Raising a lower bound with T1 and T2 operators, a few at a time: one Si=C bond and one unpaired electron of the radical C=[SiH]

The radical CH₃Si (SMILES C=[SiH]). Bond lengths in Å: C–Si 1.77. We keep 5 electrons in 5 localized ROHF/6-31G orbitals of the doublet, and freeze the other 18. Filled in the mean field: 1 = σ(C–Si), 2 = π(C–Si). Half filled: 3 = sp(Si). Empty: 4 = π*(C–Si), 5 = σ*(C–Si).

Let a_p and b_p remove an up and a down electron from orbital p, and E_pq = a_p†a_q + b_p†b_q. Then H = Σ h_pq E_pq + ½ Σ (pq|rs) (E_pq E_rs − δ_qr E_ps) is defined by these rounded integrals, with h_pq = h_qp and (pq|rs) = (qp|rs) = (rs|pq). Any others are set to zero. That can drop small repulsion integrals, apart from their mean field, which we add to h. With that and the rounding, this H is only a model of the active space. Energies are in millihartree.
h11 = −2329, h22 = −1702, h33 = −1499, h44 = −1531, h55 = −1430, h12 = −38, h13 = 70, h14 = 29, h15 = −99, h23 = −23, h24 = −129, h25 = −77, h34 = −51, h35 = 121, h45 = 25
(11|11) = 585, (11|22) = 397, (11|33) = 324, (11|44) = 392, (11|55) = 479, (22|22) = 363, (22|33) = 288, (22|44) = 356, (22|55) = 358, (33|33) = 374, (33|44) = 301, (33|55) = 321, (44|44) = 373, (44|55) = 368, (55|55) = 436
(12|12) = 54, (13|13) = 31, (14|14) = 23, (15|15) = 97, (23|23) = 31, (24|24) = 109, (25|25) = 23, (34|34) = 31, (35|35) = 34, (45|45) = 27
(11|12) = 29, (11|13) = −47, (11|14) = −12, (11|15) = 64, (11|23) = 23, (11|24) = 62, (11|25) = 38, (11|34) = 18, (11|35) = −53, (11|45) = −7, (22|12) = 13, (22|13) = −16, (22|14) = 14, (22|15) = 30, (22|23) = 10, (22|24) = 40, (22|25) = 23, (22|34) = 26, (22|35) = −22, (22|45) = −6, (33|12) = −12, (33|13) = 22, (33|14) = −11, (33|15) = −22, (33|23) = −33, (33|24) = −27, (33|34) = −20, (33|35) = 5, (33|45) = 9, (44|12) = 14, (44|13) = −14, (44|14) = 3, (44|15) = 33, (44|23) = 15, (44|24) = 41, (44|25) = 13, (44|34) = 16, (44|35) = −24, (44|45) = −6, (55|12) = 13, (55|13) = −32, (55|14) = −9, (55|15) = 51, (55|23) = 10, (55|24) = 39, (55|25) = 22, (55|34) = 15, (55|35) = −32, (55|45) = −8
(12|14) = 7, (12|15) = 28, (12|23) = 14, (12|24) = 41, (12|34) = −4, (12|35) = −7, (12|45) = 23, (13|15) = −29, (13|23) = −17, (13|24) = −21, (13|25) = −4, (13|34) = −14, (13|35) = 3, (13|45) = 15, (14|15) = 2, (14|23) = −3, (14|25) = 14, (14|34) = 7, (14|35) = 9, (14|45) = 3, (15|23) = 20, (15|24) = 69, (15|25) = 4, (15|34) = 26, (15|35) = −25, (15|45) = −12, (23|24) = 38, (23|25) = 2, (23|34) = 2, (23|35) = −14, (23|45) = −7, (24|25) = 4, (24|34) = 23, (24|35) = −31, (24|45) = −7, (25|34) = 2, (25|35) = −6, (25|45) = −3, (34|35) = −6, (34|45) = −13, (35|45) = 5

E₀ is the lowest energy of this finite-basis H for 5 electrons with total spin 1/2. ⟨H⟩ is linear in the moments γ_pq = ⟨E_pq⟩ and Γ(pq|rs) = ⟨E_pq E_rs⟩ − δ_qr γ_ps, the spin-free one- and two-electron reduced density matrices (RDMs). As H is real, we can take the state to be real, with γ_pq = γ_qp and Γ(pq|rs) = Γ(rs|pq) = Γ(qp|sr). Minimizing ⟨H⟩ over all values of the moments that meet a chosen set of necessary conditions is a semidefinite program, and gives a lower bound (the variational 2-RDM method, or bootstrap).

Our operators are the excitations E_pq, the triplet excitations M_pq = √6 b_p†a_q, the singlet pairs S_pq = b_q a_p + b_p a_q, the triplet pairs T_pq = √6 a_q a_p, the hole pairs S† and T†, and c_p = √2 a_p and c†. The square roots only clear fractions. Averaging a state over all directions of its spin leaves γ and Γ unchanged, so we always do so, for trial states too. Then γ and Γ determine the averages of our operators' products, through ⟨a_p†a_q⟩ = γ_pq/2, ⟨a_p†b_r†b_s a_q⟩ = [2Γ(pq|rs) + Γ(ps|rq)]/6 and ⟨a_p†a_r†a_s a_q⟩ = [Γ(pq|rs) − Γ(ps|rq)]/6, and the same with a and b exchanged.

The N-representability conditions that we impose are:
- Sum rules, two for the number of electrons and one for the total spin: Σ γ_pp = 5, Σ_r Γ(pq|rr) = 4γ_pq and Σ Γ(pq|qp) = −4.
- The square O†O has ⟨O†O⟩ ≥ 0 for every real combination O of the operators in a chosen basis, so that their moment matrix ⟨A†B⟩ is positive semidefinite. It has a block for each type of operator, and the constant 1 counts as type E. Complete blocks give the P (S, T), Q (S†, T†) and G (E, M) conditions.

For a cubic operator O, the three-body terms cancel in the anticommutator {O†, O} = O†O + OO†, which we take as its square. So ⟨{O†, O}⟩ ≥ 0 is one more condition on the same moments (Erdahl). Cubic operators in the basis get blocks of their own, with entries ⟨{A†, B}⟩. The blocks Ec and Ma hold the products E_pq c_r (spin 1/2) and M_pq a_r (spin 3/2), and if complete they give the T2 condition. Sc and Ta hold S_pq c_r (spin 1/2) and T_pq a_r (spin 3/2), and give T1. Not all are independent, as S_pq c_r + S_qr c_p + S_rp c_q = 0. As in the T2′ condition, block Ec can also take linear operators L′ and L″, through ⟨(O + L′)†(O + L′) + (O + L″)(O + L″)†⟩ ≥ 0. We still write this as ⟨{O†, O}⟩, counting L′ and L″ among O's terms and marking them, as in c1′ and c1″.

This H is small enough to diagonalize, so we do that first. To make a trial state, we take the main kets of the exact lowest state, and optimize and round their amplitudes. This trial state, which we don't normalize, gives an upper bound. In its kets, pq creates the singlet pair a_p†b_q† + a_q†b_p†, pp creates a_p†b_p†, and a lone p creates a_p†.
ψ = 500|11 22 3⟩ − 116|11 44 3⟩ + 56|11 33 4⟩ + 33|11 44 2⟩ − 29|22 55 3⟩ − 21|11 33 2⟩ + 19|13 22 4⟩ + 17|11 23 4⟩ + 15|11 23 5⟩ − 14|15 24 3⟩ + 13|11 24 5⟩ + 12|12 45 3⟩ − 12|22 33 5⟩ − 11|11 22 4⟩ + 10|44 55 3⟩ + 9|11 24 3⟩ − 9|11 55 3⟩ − 9|22 55 1⟩ + 7|15 33 2⟩ − 7|24 33 1⟩ + 6|11 35 2⟩ + 6|22 34 1⟩ − 6|22 44 3⟩ + 6|22 45 1⟩ + 5|12 33 4⟩ − 5|15 22 4⟩ − 4|13 55 4⟩ + 4|22 33 1⟩ + 4|25 44 3⟩ + 4|33 44 5⟩ − 4|33 55 4⟩ + 4|44 55 1⟩ − 3|11 45 2⟩ − 3|15 22 3⟩ − 3|22 33 4⟩ + 3|22 44 1⟩ − 3|33 44 1⟩ − 3|44 55 2⟩ − 2|11 35 4⟩ − 2|11 55 4⟩ − 2|13 44 2⟩ + 2|22 44 5⟩ − 2|33 45 1⟩ + 2|33 45 2⟩ + 2|33 55 2⟩ − 2|34 55 1⟩ + 2|35 44 2⟩ − |24 35 1⟩
Its energy is U ≈ −6025.208, and its correlation energy, counted from its first ket, is 54. The orbitals hold 1.98, 1.86, 1.01, 0.13 and 0.02 electrons. By the gap we mean U minus the lower bound, and by a gain or loss a rise or fall of the lower bound. We also use E₀ to judge our progress and decide when to stop.

We start with every linear and quadratic operator in the basis. The bound is then −6031.62.

At each step we look for single operators or small groups that would rule out the current minimizer, and shortlist them, mainly by cheap estimates that use ψ. We try each candidate by solving again, and keep the one that raises the bound most per operator. Those that we show or work through are picked afterwards: the winner, and a sample that favours large gains and violations. Choices are made before rounding, and ties or very near ties are broken arbitrarily. Gains, losses and computed bounds follow from the rounded gaps, so a very small gain or loss shows as zero. Moments, matrix entries, weights and other diagnostics are each rounded from unrounded values, so they can disagree in the last digits, or show as zero when small. Numbers are computed in floating point unless they are called proved. Proved bounds are rounded outwards, and the windows between them come from the printed numbers, as do percentages. By the minimizer we mean the optimal moments, taken near their analytic centre if they aren't unique.

The dual solution is a certificate: it writes ⟨H⟩ as the bound plus nonnegative terms, such as weighted squares. A term's slack is its value in ψ, so the slacks add up to the gap and show where the bound, or ψ, falls short. In a tight certificate, an operator's square can therefore have a large weight only if the operator nearly annihilates ψ. A certificate's split into squares isn't unique, so squares that we quote in different places can come from different splits.

Step 1. The gap is 6.41. We try 32 candidates, and show 5.
Slack in each block or other part of the certificate, leaving out any that rounds to zero: E 2.8, M 1.7, S 0.7, S† 0.6, T 0.3, T† 0.3.
Terms with most slack, taking at most one from each block: the square of E24 + 0.96 E15 + 0.67 E11 − 2.19 + … with weight 108 has 1.0; the square of M55 + 0.86 M15 − 0.52 M13 + 0.46 M11 + … with weight 28 has 0.8; the square of S55 + 0.77 S25 + 0.68 S34 + 0.47 S44 + … with weight 14 has 0.5.
The off-diagonal moments that lower the minimizer's energy most, relative to ψ, are Γ(15|15) = −0.150 (−0.117 in ψ; coefficient 97 in ⟨H⟩, counting every term with this moment), Γ(15|24) = −0.160 (−0.146 in ψ; coefficient 138 in ⟨H⟩), Γ(23|24) = −0.129 (−0.107 in ψ; coefficient 76 in ⟨H⟩) and Γ(24|35) = 0.079 (0.055 in ψ; coefficient −62 in ⟨H⟩).
Gains from some candidates: S22c3, S23c4 and S34c2 → 0.25; S22c3, S23c4, S34c2 and S35c4 → 0.37; S23c4 → 0.04; T12a4, T12a5, T13a5 and T14a5 → 0.31; T12a5 and T13a4 → 0.16.
A larger group can help where its members can't. So when progress is slow, we may also add many of a block's operators at once, and repeatedly drop those that the certificate needs least. Of the groups along the way that are small enough for one step (never over 14) and keep over 15% of the gain that the pruning starts with, we take the one that gains most per operator. Blocks that are hardly violated or lack fewer than four operators are left out. A dash means that the operators added gain too little to be worth pruning, or that pruning left no such group. In block Ec the pruning starts from only 64 of the missing operators.
block | lowest eigenvalue if complete | missing operators | gain from all | group left by pruning | its gain | per operator
Ec | −0.10 | 135 | 5.99 | E11c1, E22c1, E22c4, E23c5, E24c2, E25c4, E33c1, E34c3, E42c5, E44c1, c1′ | 0.45 | 0.041
Ma | −0.065 | 50 | 3.69 | M11a2, M14a5, M22a5, M23a4, M33a4, M33a5, M34a5, M41a5, M42a4, M51a4, M52a5, M53a4 | 1.34 | 0.11
Sc | −0.12 | 50 | 4.66 | S11c5, S12c4, S15c3, S22c3, S22c4, S23c4, S33c4, S33c5, S34c2, S44c2 | 0.72 | 0.072
Ta | −0.019 | 10 | 1.09 | T12a3, T12a4, T12a5, T13a4, T13a5, T14a5, T23a4, T23a5, T24a5 | 1.06 | 0.12
We keep T12a3, T12a4, T12a5, T13a4, T13a5, T14a5, T23a4, T23a5 and T24a5.

Step 2. The gap is 5.35. We try 29 candidates, and show 7.
Gains from some candidates: M23a4, M33a4 and M42a4 → 0.17; M23a4 and M42a4 → 0.06; S14c5 → 0.02; S22c3, S23c4 and S34c2 → 0.23; S23c4 → 0.02; S33c2 and S44c2 → 0.05; S34c2 and S44c2 → 0.08.
We again add many operators at once and prune them. In block Ec the pruning starts from only 64 of the missing operators.
block | lowest eigenvalue if complete | missing operators | gain from all | group left by pruning | its gain | per operator
Ec | −0.089 | 135 | 4.93 | – | – | –
Ma | −0.066 | 50 | 2.78 | M11a2, M23a4, M33a4, M41a2, M42a4 | 0.42 | 0.084
Sc | −0.10 | 50 | 3.75 | S12c4, S13c5, S14c5, S22c5, S23c4, S24c1, S34c2, S35c1, S35c4, S44c2, S44c3, S44c5, S45c3 | 1.49 | 0.11
We keep S12c4, S13c5, S14c5, S22c5, S23c4, S24c1, S34c2, S35c1, S35c4, S44c2, S44c3, S44c5 and S45c3.

In tables, O combines the new operators, and perhaps some already in the basis, so that its square has a negative average at the minimizer.

Step 3, showing only what we keep:
step | gap | add | O | ⟨{O†, O}⟩ | in ψ | gain
3 | 3.86 | S12c3 | S14c5 − 0.3 S12c4 + 0.3 S13c5 + 0.3 S23c4 − 0.07 S12c3 | −0.0051 | 0.0053 | 0.18

If a square averages to −v at the minimizer, forcing it up to zero should raise the bound by about kv²/2, where k is its stiffness. A new operator often gains more than that, since it allows other squares too. One extra solve gives the stiffness of every square: 1/k = gᵀ(∇²Φ)⁻¹g, where g is the gradient of that average with respect to the independent moments, and Φ = −μ Σ log det is the interior-point solver's barrier, summed over the blocks and scalar inequalities, at the central path's point with μ = gap/200.

Step 4. The gap is 3.68. We try 38 candidates, and show 11.
Slack by part: E 1.69, M 0.37, S 0.44, S† 0.25, Sc 0.61, Ta 0.32.
(a) The minimizer has γ44 = 0.144 (0.134 in ψ). For A = S44c2 and B = S22c3,
⟨{A†, A}⟩ = 8 − 4γ22 − 8γ44 + 4Γ(22|44) + 4Γ(44|44) = 0.020
⟨{A†, B}⟩ = −4Γ(24|34) = 0.346, ⟨{B†, B}⟩ = 8 − 8γ22 − 4γ33 + 4Γ(22|22) + 4Γ(22|33) = 3.89
So O = A − 0.1B has ⟨{O†, O}⟩ = −0.010, against 0.016 in ψ.
Adding S22c3 would give the enlarged matrix the lowest eigenvalue −0.023, whose eigenvector's square has stiffness 270, which suggests a gain of 0.07. It gains 0.13.
(b) The minimizer has γ44 = 0.144 (0.134 in ψ) and γ23 = 0.020 (0.027 in ψ; coefficient −46 in ⟨H⟩). For A = S22c4, B = S23c4, C = S34c2 and D = S44c3,
⟨{A†, A}⟩ = 8 − 8γ22 − 4γ44 + 4Γ(22|22) + 4Γ(22|44) = 0.063
⟨{A†, B}⟩ = −4γ23 + 4Γ(22|23) + 2Γ(23|44) = −0.002, ⟨{B†, B}⟩ = 4 − 2γ22 − 2γ33 − 2γ44 + 2Γ(22|33) + Γ(22|44) + 2Γ(23|32) + Γ(33|44) = 0.027
⟨{A†, C}⟩ = 2γ23 − 2Γ(22|23) − 2Γ(23|44) − 2Γ(24|43) = 0.007, ⟨{B†, C}⟩ = −2 + γ22 + γ33 + γ44 − Γ(22|33) − Γ(23|32) + Γ(24|42) − Γ(33|44) − Γ(34|43) = −0.005, ⟨{C†, C}⟩ = 4 − 2γ22 − 2γ33 − 2γ44 + Γ(22|33) + Γ(22|44) + 2Γ(33|44) + 2Γ(34|43) = 0.015
⟨{A†, D}⟩ = −4Γ(23|24) = 0.474, ⟨{B†, D}⟩ = 2γ24 − 2Γ(23|34) − 2Γ(24|33) − 2Γ(24|44) = −0.161, ⟨{C†, D}⟩ = 2γ24 + 2Γ(23|34) − 2Γ(24|44) = 0.160, ⟨{D†, D}⟩ = 8 − 4γ33 − 8γ44 + 4Γ(33|44) + 4Γ(44|44) = 3.87
So O = A − 0.6B + 0.6C − 0.2D has ⟨{O†, O}⟩ = −0.019, against 0.041 in ψ.
Adding S22c4 would give eigenvalue −0.022 and stiffness 100, so we expect 0.02. It gains 0.08.
(c) The minimizer has Γ(11|22) = 3.661 (3.687 in ψ) and γ55 = 0.025 (0.020 in ψ). For A = S25c1 and B = S24c1,
⟨{A†, A}⟩ = 4 − 2γ11 − 2γ22 − 2γ55 + Γ(11|22) + Γ(11|55) + 2Γ(22|55) + 2Γ(25|52) = −0.0007
⟨{A†, B}⟩ = −2γ45 + Γ(11|45) + 2Γ(22|45) + 2Γ(24|52) = 0.013, ⟨{B†, B}⟩ = 4 − 2γ11 − 2γ22 − 2γ44 + Γ(11|22) + Γ(11|44) + 2Γ(22|44) + 2Γ(24|42) = 0.033
So O = A − 0.3B has ⟨{O†, O}⟩ = −0.0055, against 0.0094 in ψ.
Adding S25c1 would give eigenvalue −0.012 and stiffness 1500, so we expect 0.11. It gains 0.10.
Gains from other candidates: S11c5 → 0.02; S12c5 → 0.02; S13c4 → 0.03; S22c3, S22c4 and S33c4 → 0.27; S23c5 → 0.03; S24c5 → 0.00; S55c4 → 0.12; T34a5 → 0.04.
We keep S22c3, which takes three electrons from π(C–Si) and sp(Si). To see why S44c2 and S22c3 go together, note that S44c2|11 44 2⟩ = S22c3|11 22 3⟩. These kets have amplitudes 33 and 500 in ψ, so they cancel in S44c2 − 0.066 S22c3. Its square averages to 0.013 in ψ, against 0.033 for S44c2 alone.

Step 5. The gap is 3.55. We try 37 candidates, and show 6.
Terms with most slack: the square of E15 + 0.84 E24 + 0.74 E11 − 2.4 + … with weight 128 has 0.7; the square of S22c5 − 0.94 S24c1 + 0.83 S12c4 − 0.61 S44c2 + … with weight 13 has 0.35; the square of M15 + 0.39 M14 + 0.28 M24 − 0.24 M35 + … with weight 37 has 0.32.
Off the diagonal, the energy is lowered most by Γ(15|15) = −0.134 (−0.117 in ψ; coefficient 97 in ⟨H⟩), γ35 = −0.011 (−0.004 in ψ; coefficient 242 in ⟨H⟩) and Γ(11|23) = 0.030 (0.055 in ψ; coefficient 46 in ⟨H⟩).
The minimizer has Γ(23|33) = 0.030 (0.043 in ψ; coefficient −66 in ⟨H⟩) and γ44 = 0.142 (0.134 in ψ). For A = S33c4, B = S23c4 and C = S22c3,
⟨{A†, A}⟩ = 8 − 8γ33 − 4γ44 + 4Γ(33|33) + 4Γ(33|44) = 0.054
⟨{A†, B}⟩ = −4γ23 + 4Γ(23|33) + 2Γ(23|44) = −0.006, ⟨{B†, B}⟩ = 4 − 2γ22 − 2γ33 − 2γ44 + 2Γ(22|33) + Γ(22|44) + 2Γ(23|32) + Γ(33|44) = 0.027
⟨{A†, C}⟩ = −4Γ(23|24) = 0.458, ⟨{B†, C}⟩ = 2γ24 − 2Γ(22|24) + 2Γ(23|34) = 0.14, ⟨{C†, C}⟩ = 8 − 8γ22 − 4γ33 + 4Γ(22|22) + 4Γ(22|33) = 3.88
So O = A + 0.6B − 0.14C has ⟨{O†, O}⟩ = −0.019, against 0.024 in ψ.
Adding S33c4 would give eigenvalue −0.024 and stiffness 110, so we expect 0.03. It gains 0.05.
Other candidates:
add | lowest eigenvector of the enlarged matrix | eigenvalue −v | eigenvector's square in ψ | k | kv²/2 | gain
S11c2 | 0.9 S44c2 − 0.4 S34c2 − 0.2 S12c4 + 0.022 S11c2 + … | −0.0025 | 0.010 | 670 | <0.01 | 0.02
S22c4 | 0.7 S22c4 − 0.4 S23c4 + 0.3 S34c2 + 0.3 S24c1 + … | −0.012 | 0.014 | 130 | 0.01 | 0.06
S55c1 | 0.5 S55c1 − 0.5 S13c5 − 0.4 S14c5 − 0.4 S24c1 + … | −0.0045 | 0.010 | 2300 | 0.02 | 0.06
S55c4 | 0.6 S13c5 − 0.5 S35c1 + 0.5 S23c4 − 0.03 S55c4 + … | −0.0045 | 0.0061 | 9100 | 0.09 | 0.12
T34a5 | 0.8 T12a5 − 0.4 T12a4 + 0.3 T23a4 − 0.03 T34a5 + … | −0.0017 | 0.0036 | 4900 | 0.01 | 0.03
We keep S55c4, which takes three electrons from π*(C–Si) and σ*(C–Si).

Step 6. The gap is 3.43. We try 34 candidates, and show 4.
Gains from some candidates: S23c1 → 0.01; S25c1 → 0.09; S33c4 → 0.05; T34a5 → 0.03.
We again add many operators at once and prune them. In block Ec the pruning starts from only 64 of the missing operators.
block | lowest eigenvalue if complete | missing operators | gain from all | group left by pruning | its gain | per operator
Ec | −0.037 | 135 | 3.01 | – | – | –
Ma | −0.022 | 50 | 1.08 | M11a2, M11a3, M11a5, M14a5, M21a2, M21a3, M33a5, M41a2, M41a5, M51a4, M51a5, M52a5 | 0.20 | 0.017
Sc | −0.053 | 34 | 1.83 | S11c5, S25c1, S55c1 | 0.28 | 0.093
We keep S11c5, S25c1 and S55c1.

Step 7. The gap is 3.15. We try 31 candidates, and show 6.
Gains from some candidates: S22c1 → 0.07; S22c4 → 0.04; S22c4, S33c4 and S35c2 → 0.10; S33c1 → 0.10; S33c4 → 0.02; T34a5 → 0.01.
We again add many operators at once and prune them. In block Ec the pruning starts from only 64 of the missing operators.
block | lowest eigenvalue if complete | missing operators | gain from all | group left by pruning | its gain | per operator
Ec | −0.036 | 135 | 2.73 | – | – | –
Ma | −0.020 | 50 | 0.83 | M11a2, M11a3, M11a4, M14a5, M21a2, M21a3, M31a5, M33a5, M41a5, M51a4, M51a5, M52a5, M53a4, M53a5 | 0.15 | 0.011
Sc | −0.045 | 31 | 1.55 | S11c4, S12c5, S22c1, S23c5, S24c5, S33c5, S34c1, S44c1 | 0.79 | 0.10
We keep S11c4, S12c5, S22c1, S23c5, S24c5, S33c5, S34c1 and S44c1.

Step 8. The gap is 2.360. We try 22 candidates, and show 10.
(a) The minimizer has γ23 = 0.034 (0.027 in ψ; coefficient −46 in ⟨H⟩) and γ44 = 0.140 (0.134 in ψ). For A = S33c4, B = S34c2, C = S23c4 and D = S22c3,
⟨{A†, A}⟩ = 8 − 8γ33 − 4γ44 + 4Γ(33|33) + 4Γ(33|44) = 0.059
⟨{A†, B}⟩ = 2γ23 − 2Γ(23|33) + 2Γ(24|43) = 0.000, ⟨{B†, B}⟩ = 4 − 2γ22 − 2γ33 − 2γ44 + Γ(22|33) + Γ(22|44) + 2Γ(33|44) + 2Γ(34|43) = 0.019
⟨{A†, C}⟩ = −4γ23 + 4Γ(23|33) + 2Γ(23|44) = 0.003, ⟨{B†, C}⟩ = −2 + γ22 + γ33 + γ44 − Γ(22|33) − Γ(23|32) + Γ(24|42) − Γ(33|44) − Γ(34|43) = −0.007, ⟨{C†, C}⟩ = 4 − 2γ22 − 2γ33 − 2γ44 + 2Γ(22|33) + Γ(22|44) + 2Γ(23|32) + Γ(33|44) = 0.029
⟨{A†, D}⟩ = −4Γ(23|24) = 0.452, ⟨{B†, D}⟩ = 2γ24 − 2Γ(22|24) − 2Γ(23|34) − 2Γ(24|33) = −0.141, ⟨{C†, D}⟩ = 2γ24 − 2Γ(22|24) + 2Γ(23|34) = 0.15, ⟨{D†, D}⟩ = 8 − 8γ22 − 4γ33 + 4Γ(22|22) + 4Γ(22|33) = 3.87
So O = A − 0.7B + 0.4C − 0.16D has ⟨{O†, O}⟩ = −0.017, against 0.022 in ψ.
Adding S33c4 would give eigenvalue −0.021 and stiffness 220, so we expect 0.049. It gains 0.110.
(b) The minimizer has Γ(22|22) = 1.826 (1.840 in ψ) and γ44 = 0.140 (0.134 in ψ). For A = S22c4, B = S34c2 and C = S44c3,
⟨{A†, A}⟩ = 8 − 8γ22 − 4γ44 + 4Γ(22|22) + 4Γ(22|44) = 0.0541
⟨{A†, B}⟩ = 2γ23 − 2Γ(22|23) − 2Γ(23|44) − 2Γ(24|43) = 0.0052, ⟨{B†, B}⟩ = 4 − 2γ22 − 2γ33 − 2γ44 + Γ(22|33) + Γ(22|44) + 2Γ(33|44) + 2Γ(34|43) = 0.019
⟨{A†, C}⟩ = −4Γ(23|24) = 0.452, ⟨{B†, C}⟩ = 2γ24 + 2Γ(23|34) − 2Γ(24|44) = 0.142, ⟨{C†, C}⟩ = 8 − 4γ33 − 8γ44 + 4Γ(33|44) + 4Γ(44|44) = 3.86
So O = A + 0.6B − 0.14C has ⟨{O†, O}⟩ = −0.0076, against 0.019 in ψ.
Adding S22c4 would give eigenvalue −0.019 and stiffness 250, so we expect 0.045. It gains 0.078.
Gains from other candidates: S11c2 → 0.043; S11c3 → 0.069; S13c4 → 0.081; S25c3 → 0.018; S45c1 → 0.068; S45c2 → 0.021; S55c2 → 0.044; T34a5 → 0.023.
We keep S33c4, which takes three electrons from sp(Si) and π*(C–Si). Note that S33c4|11 33 4⟩ = S22c3|11 22 3⟩. These kets have amplitudes 56 and 500 in ψ, so they cancel in S33c4 − 0.11 S22c3. Its square averages to 0.016 in ψ, against 0.063 for S33c4 alone. The new certificate has S33c4 in the square of S13c5 − 0.84 S25c1 + 0.73 S24c5 + 0.54 S33c4 + …, with weight 10.

Step 9. The gap is 2.250. We try 21 candidates, and show 6.
Slack by part: E 0.79, M 0.26, S 0.16, S† 0.07, Sc 0.78, Ta 0.19.
Off the diagonal, the energy is lowered most by Γ(15|15) = −0.128 (−0.117 in ψ; coefficient 97 in ⟨H⟩), Γ(11|24) = −0.009 (−0.002 in ψ; coefficient 124 in ⟨H⟩), Γ(15|24) = −0.152 (−0.146 in ψ; coefficient 138 in ⟨H⟩) and Γ(24|35) = 0.068 (0.055 in ψ; coefficient −62 in ⟨H⟩).
Gains from some candidates: S11c3 → 0.068; S45c1 → 0.062; S45c2 → 0.053; S55c2 → 0.030; S55c3 → 0.068; T34a5 → 0.013.
We again add many operators at once and prune them. In block Ec the pruning starts from only 64 of the missing operators.
block | lowest eigenvalue if complete | missing operators | gain from all | group left by pruning | its gain | per operator
Ec | −0.013 | 135 | 1.832 | – | – | –
Ma | −0.0059 | 50 | 0.301 | – | – | –
Sc | −0.012 | 22 | 0.646 | S11c3, S15c4 | 0.139 | 0.070
We keep S11c3 and S15c4.

Step 10. The gap is 2.111. We try 15 candidates, and show 7.
Terms with most slack: the square of E15 + 0.57 E24 + 0.56 E11 − 1.67 + … with weight 205 has 0.6; the square of M15 + 0.64 M14 + 0.31 M25 + 0.11 M24 + … with weight 47 has 0.20; the square of S24c5 − 0.58 S44c1 + 0.56 S23c5 + 0.56 S25c1 + … with weight 15 has 0.19.
The minimizer has Γ(11|22) = 3.668 (3.687 in ψ) and Γ(12|21) = −1.825 (−1.836 in ψ; coefficient 54 in ⟨H⟩). For A = T12a5, B = T13a4, C = T24a5 and D = T34a5,
⟨{A†, A}⟩ = 6 − 3γ11 − 3γ22 − 3γ55 + Γ(11|22) + Γ(11|55) − Γ(12|21) − Γ(15|51) + Γ(22|55) − Γ(25|52) = 0.006544
⟨{A†, B}⟩ = Γ(23|54) − Γ(24|53) = 0.03694, ⟨{B†, B}⟩ = 6 − 3γ11 − 3γ33 − 3γ44 + Γ(11|33) + Γ(11|44) − Γ(13|31) − Γ(14|41) + Γ(33|44) − Γ(34|43) = 0.2186
⟨{A†, C}⟩ = 3γ14 + Γ(12|24) − Γ(14|22) − Γ(14|55) + Γ(15|54) = −0.00116, ⟨{B†, C}⟩ = −Γ(12|35) + Γ(15|32) = 0.0130, ⟨{C†, C}⟩ = 6 − 3γ22 − 3γ44 − 3γ55 + Γ(22|44) + Γ(22|55) − Γ(24|42) − Γ(25|52) + Γ(44|55) − Γ(45|54) = 0.054
⟨{A†, D}⟩ = Γ(13|24) − Γ(14|23) = 0.0273, ⟨{B†, D}⟩ = −3γ15 − Γ(13|35) − Γ(14|45) + Γ(15|33) + Γ(15|44) = −0.002, ⟨{C†, D}⟩ = −3γ23 + Γ(23|44) + Γ(23|55) − Γ(24|43) − Γ(25|53) = −0.108, ⟨{D†, D}⟩ = 6 − 3γ33 − 3γ44 − 3γ55 + Γ(33|44) + Γ(33|55) − Γ(34|43) − Γ(35|53) + Γ(44|55) − Γ(45|54) = 2.74
So O = A − 0.17B + 0.05C − 0.01D has ⟨{O†, O}⟩ = −0.000071, against 0.0013 in ψ.
Adding T34a5 would give eigenvalue −0.00060 and stiffness 28000, so we expect 0.005. It gains 0.012.
Other candidates:
add | eigenvector | −v | in ψ | k | kv²/2 | gain
S11c2 | 0.4 S25c1 + 0.4 S24c5 + 0.4 S11c5 + 0.022 S11c2 + … | −0.0015 | 0.0040 | 21000 | 0.024 | 0.047
S13c2 | 0.4 S25c1 − 0.4 S24c1 − 0.3 S44c1 + 0.06 S13c2 + … | −0.0022 | 0.0067 | 4600 | 0.011 | 0.036
S13c4 | 0.6 S12c5 − 0.4 S24c5 + 0.3 S14c5 − 0.2 S13c4 + … | −0.0029 | 0.0032 | 13000 | 0.055 | 0.082
S33c2 | 0.6 S44c2 + 0.5 S33c2 + 0.3 S33c4 − 0.2 S12c4 + … | −0.0046 | 0.0038 | 440 | 0.005 | 0.026
S45c2 | 0.5 S34c2 − 0.4 S45c2 + 0.4 S33c4 − 0.3 S44c1 + … | −0.0043 | 0.0036 | 2200 | 0.020 | 0.055
S55c2 | 0.4 S22c5 − 0.4 S24c5 − 0.3 S33c5 + 0.06 S55c2 + … | −0.00086 | 0.0049 | 15000 | 0.006 | 0.015
We keep S13c4, which takes three electrons from σ(C–Si), sp(Si) and π*(C–Si).

Step 11. The gap is 2.029. We try 13 candidates, and show 7.
add | eigenvector | −v | in ψ | k | kv²/2 | gain
S11c2 | 0.5 S24c5 + 0.3 S11c5 + 0.3 S25c1 + 0.02 S11c2 + … | −0.0013 | 0.0035 | 28000 | 0.024 | 0.048
S22c4 | 0.8 S22c4 + 0.3 S34c2 + 0.2 S24c1 + 0.2 S14c5 + … | −0.0034 | 0.0037 | 1900 | 0.011 | 0.023
S25c4 | 0.4 S33c4 + 0.4 S35c1 + 0.4 S25c4 + 0.3 S24c5 + … | −0.0027 | 0.0034 | 4500 | 0.016 | 0.046
S33c2 | 0.6 S44c2 + 0.6 S33c2 + 0.3 S33c4 + 0.2 S23c4 + … | −0.0057 | 0.0040 | 360 | 0.006 | 0.028
S35c2 | 0.6 S33c4 + 0.3 S25c1 + 0.3 S33c5 + 0.2 S35c2 + … | −0.0018 | 0.0046 | 6600 | 0.011 | 0.024
S55c3 | 0.5 S55c1 + 0.4 S33c5 − 0.4 S23c5 − 0.03 S55c3 + … | −0.0028 | 0.0046 | 12000 | 0.047 | 0.059
T34a5 | 0.9 T14a5 + 0.4 T12a5 − 0.2 T23a5 − 0.016 T34a5 + … | −0.00061 | 0.0025 | 27000 | 0.005 | 0.010
We keep S55c3, which takes three electrons from sp(Si) and σ*(C–Si).

Step 12. The gap is 1.970. We try 15 candidates.
As a check, we then solve for each operator not yet in block Sc, with these gains: S11c2 → 0.042; S13c2 → 0.037; S14c2 → 0.000; S14c3 → 0.000; S15c2 → 0.000; S15c3 → 0.000; S22c4 → 0.021; S23c1 → 0.037; S24c3 → 0.000; S25c3 → 0.026; S25c4 → 0.050; S33c1 → 0.016; S33c2 → 0.030; S34c5 → 0.000; S35c2 → 0.026; S45c1 → 0.000; S45c2 → 0.050; S55c2 → 0.022.
And for each not yet in block Ta: T34a5 → 0.006.
The best of these is also the best of our candidates. We keep S25c4, which takes three electrons from π(C–Si), π*(C–Si) and σ*(C–Si). Since S25c4 takes an electron from the nearly empty σ*(C–Si), and its adjoint puts an electron into the nearly full π(C–Si), both nearly annihilate ψ, and its square averages to only 0.034 there. The new certificate has S25c4 in the square of S24c5 + 0.86 S35c1 + 0.77 S33c4 − 0.69 S44c1 + 0.44 S25c4 + …, with weight 9.1, and its cross terms with S25c4 supply 11 of the coefficient 46 of Γ(12|45) in ⟨H⟩.

Step 13. The gap is 1.920. We try 13 candidates, and show 7.
add | eigenvector | −v | in ψ | k | kv²/2 | gain
S11c2 | 0.4 S24c5 + 0.4 S11c5 − 0.3 S13c5 + 0.021 S11c2 + … | −0.0013 | 0.0029 | 24000 | 0.020 | 0.041
S11c2, S25c3, S55c2 | 0.4 S15c4 + 0.4 S33c4 − 0.3 S34c2 + 0.3 S11c5 + … | −0.0043 | 0.0024 | 5700 | 0.053 | 0.151
S22c4 | 0.7 S22c4 + 0.3 S34c2 − 0.3 S33c4 + 0.2 S12c4 + … | −0.0035 | 0.0034 | 1800 | 0.011 | 0.025
S23c1 | 0.4 S33c4 − 0.4 S44c1 + 0.4 S25c1 − 0.06 S23c1 + … | −0.0018 | 0.0054 | 5600 | 0.009 | 0.036
S35c2 | 0.5 S33c4 − 0.4 S34c2 + 0.4 S25c1 + 0.2 S35c2 + … | −0.0022 | 0.0029 | 3900 | 0.009 | 0.022
S55c2 | 0.4 S24c1 − 0.4 S22c5 + 0.4 S24c5 − 0.06 S55c2 + … | −0.00091 | 0.0029 | 20000 | 0.008 | 0.018
T34a5 | 0.9 T14a5 + 0.4 T12a5 − 0.2 T23a5 − 0.012 T34a5 + … | −0.00035 | 0.0024 | 35000 | 0.002 | 0.006
We keep S11c2, S25c3 and S55c2. Note that S15c4|15 24 3⟩ = S11c2|11 22 3⟩ and S15c4|12 45 3⟩ = −0.5 S11c2|11 22 3⟩. In ψ, |15 24 3⟩, |12 45 3⟩ and |11 22 3⟩ have amplitudes −14, 12 and 500, so they cancel in S15c4 + 0.04 S11c2. Its square averages to 0.020 in ψ, against 0.032 for S15c4 alone.

Steps 14 and 15, showing only what we keep:
step | gap | add | O | ⟨{O†, O}⟩ | in ψ | gain
14 | 1.769 | S33c1 | (no short one found with round coefficients and a sizeable violation) | – | – | 0.058
15 | 1.711 | S13c2, S22c4, S33c2 | (no short one found with round coefficients and a sizeable violation) | – | – | 0.107

At steps 4, 10, 12 and 15 we also tried adding many operators at once and pruning them, but got no better small group. With 49 operators added, the bound is −6026.812 and the gap is 1.604. We stop here to keep the program small.

To judge what completing one block would gain, we can add up kv²/2 over the negative eigenvectors that it would have at the last minimizer:
block | lowest eigenvalue | Σ kv²/2 | gain
Ec | −0.0070 | 1.0 | 1.206
Ma | −0.0038 | 0.19 | 0.105
Sc | 0 | 0 | 0.000
Ta | −0.00038 | 0.003 | 0.005
Completing every cubic block would leave a gap of 0.398.

A cheaper search takes the candidate with the highest score per operator at each step, without trying the others. Let −v be the lowest eigenvalue that the candidate's block would have at the minimizer, and s the average in ψ of that eigenvector's square. To offset the factors √6, we divide the violations in blocks Ma and Ta by 1.5 before comparing them. From the same start, each score picks up to 22 operators, and stops sooner if it finds no candidate that fits. These are its picks, and the gap after each:
By the violation v: S23c4 → 6.37; S34c2 and S44c3 → 6.16; S22c4 → 6.08; S44c2 → 6.00; S33c2 → 5.93; S35c4 → 5.84; S12c4 → 5.76; S22c3 → 5.74; S33c4 → 5.65; S13c2 → 5.59; S15c4 → 5.38; S35c2 → 5.33; S14c5 → 5.11; S25c4 → 5.02; S33c5 → 4.92; S25c1 → 4.78; S44c5 → 4.57; S35c1 → 4.49; S12c5 → 4.40; S14c2 → 4.31; S24c5 → 4.23.
By the relative violation v/(v + s): S23c4 → 6.37; T12a5 → 6.34; T13a4 → 6.21; T13a5 → 6.15; T23a4 → 6.07; T14a5 → 5.91; T24a5 → 5.81; T23a5 → 5.66; T12a4 → 5.48; T12a3 → 5.33; S34c2 → 5.29; S44c2 → 5.21; S33c2 → 5.19; S44c3 → 5.03; S35c4 → 4.98; S22c3 → 4.89; S24c1 → 4.86; S14c5 → 4.78; S25c1 → 4.69; S35c1 → 4.55; S33c4 → 4.49; S22c1 → 4.41.
By their product v²/(v + s): S22c3, S23c4, S34c2 and S35c4 → 6.04; S33c4 → 5.96; S33c2 and S44c2 → 5.85; S44c3 → 5.79; S12c4 → 5.70; S14c5 → 5.52; S22c4 → 5.46; S35c2 → 5.38; S15c4 → 5.26; S13c2 → 5.11; S25c4 and S33c5 → 4.92; S25c1 → 4.78; S35c1 → 4.69; S24c5 → 4.54; S11c5 and S15c3 → 4.35; S23c5 → 4.23.
By the estimate kv²/2, capped at gap × v/(v + s): S22c3, S23c4, S34c2 and S35c4 → 6.04; T12a5 and T13a4 → 5.87; S14c5 → 5.76; S44c5 → 5.60; S22c4 and S44c3 → 5.39; S12c5 → 5.34; S12c3 → 5.24; S35c1 → 5.13; T12a3, T14a5, T23a5 and T24a5 → 4.77; S12c4 → 4.57; T13a5 → 4.47; S15c2 → 4.37; S22c1 → 4.24; T23a4 → 4.15.
The search above, which also added many operators at once and pruned them, left 3.86 after 22 operators.

The sum-of-squares certificate for the conditions that we chose, rounded to rational numbers and verified in exact arithmetic, proves E₀ ≥ −6026.813. These are some of its main squares:
weight | operator | slack
54 | S14c5 + 0.24 S15c4 − 0.23 S55c1 + 0.19 S23c4 + … | 0.08
33 | S15c4 + 0.54 S24c5 − 0.34 S44c1 − 0.27 S13c5 + … | 0.06
29 | S12c5 + 0.47 S11c5 + 0.39 S24c5 − 0.38 S35c1 + … | 0.10
28 | S25c1 − 0.44 S24c1 + 0.38 S11c5 − 0.29 S34c2 + … | 0.06
18 | S13c5 + 0.6 S23c4 − 0.47 S11c5 − 0.47 S34c2 + … | 0.06
15 | S35c1 + 0.71 S24c5 + 0.59 S22c5 − 0.52 S44c1 + … | 0.10
Since S35c1 takes an electron from the nearly empty σ*(C–Si), and its adjoint puts an electron into the nearly full σ(C–Si), both nearly annihilate ψ, and its square averages to only 0.011 there.

With the trial state, we have proved −6026.813 ≤ E₀ ≤ −6025.208, a window of 1.605, or 3.0% of ψ's correlation energy. Our earlier diagonalization gave E₀ ≈ −6025.339, so the lower bound is off by 1.474 and the upper by 0.131.